Proving the ground-state spin of a seven-site cluster with 12 bonds as a site energy varies

The seven sites have one orbital each, and the 12 bonds are 1–2–…–7, 1–7, 2–7, 3–5, 3–6, 3–7 and 4–7. The Hamiltonian is H = −t Σ hᵢⱼ + Σ εᵢnᵢ + U Σ nᵢ↑nᵢ↓, where hᵢⱼ = Σσ (c†ᵢσ cⱼσ + h.c.) hops along a bond. Here t = 1 and U = 6, so energies are in units of t. The site energy εᵢ is −3 on site 5, and 0 elsewhere.

Let H(λ) be this Hamiltonian with the energy of site 2 lowered by λ. E(S) is the finite model's lowest energy with eight electrons and total spin S. Which spin is lowest at each point of 3 ≤ λ ≤ 6?

Lower bounds are rounded down, intervals where the spin is proved are rounded inwards, and those that contain a crossing outwards. Percentages come from the printed intervals.

Values on a grid prove nothing in between, but each E is a minimum of functions linear in λ, and so is concave. It therefore lies above the chord through any two lower bounds, between their points, and below the straight line ⟨H(λ)⟩ of any one trial state, whose slope is that state's occupation of the shifted sites, with a minus sign. The lower bounds below come from verified Cholesky factorizations (the numbers of multiplets are 490 for S = 0 and 588 for S = 1; 0.7 s in all), and the lines from the lowest state at each point, rounded upwards.

λ | E(0) ≥ | line above E(0) | E(1) ≥ | line above E(1) | other spins ≥
3 | −6.8329 | −2.3508 − 1.494λ | −6.9475 | −2.5946 − 1.4509λ | −6.3580
4 | −8.5036 | −1.247 − 1.8141λ | −8.5234 | −1.7606 − 1.6906λ | −7.9338
4.2 | −8.8696 | −1.1209 − 1.8449λ | −8.8653 | −1.6071 − 1.7281λ | −8.2788
4.5 | −9.4282 | −0.9835 − 1.8765λ | −9.3912 | −1.399 − 1.776λ | −8.8080
6 | −12.3029 | −0.6495 − 1.9422λ | −12.1703 | −0.7365 − 1.9056λ | −11.5806

The lines above E(0) from λ = 4.5 and 6 meet at λ ≈ 5.08371, at a height of −10.5231. The nearest rival chord, under E(1), is at −10.4727 there and clears both ends too, so S = 0 on that whole interval. Between λ = 4 and 4.2, the chord under E(0) minus the line −1.7606 − 1.6906λ above E(1) goes from 0.0194 to −0.00848, which gives S = 1 from 4 up to 4.139. Between λ = 4.2 and 4, the chord under E(1) minus the line −1.1209 − 1.8449λ above E(0) goes from 0.00418 to −0.0229, which gives S = 0 from 4.2 down to 4.170. The points were chosen one at a time, each near the middle of a long stretch that was still open. Using every interval's chords and the lines from its two ends, they decide this much:

point added | proved | share of the range left open
3 and 6 | S = 1 on (3, 3.3); S = 0 on (5.35, 6) | 68%
4 | S = 1 on (3, 4.09); S = 0 on (4.89, 6) | 27%
4.5 | S = 1 on (3, 4.12); S = 0 on (4.25, 6) | 4.3%
4.2 | S = 1 on (3, 4.156); S = 0 on (4.17, 6) | 0.47%

The triplet and the singlet cross somewhere in 4.156 ≤ λ ≤ 4.170. At λ = 4.2 their lines' slopes are −1.7281 and −1.8449, so raising λ favours the singlet.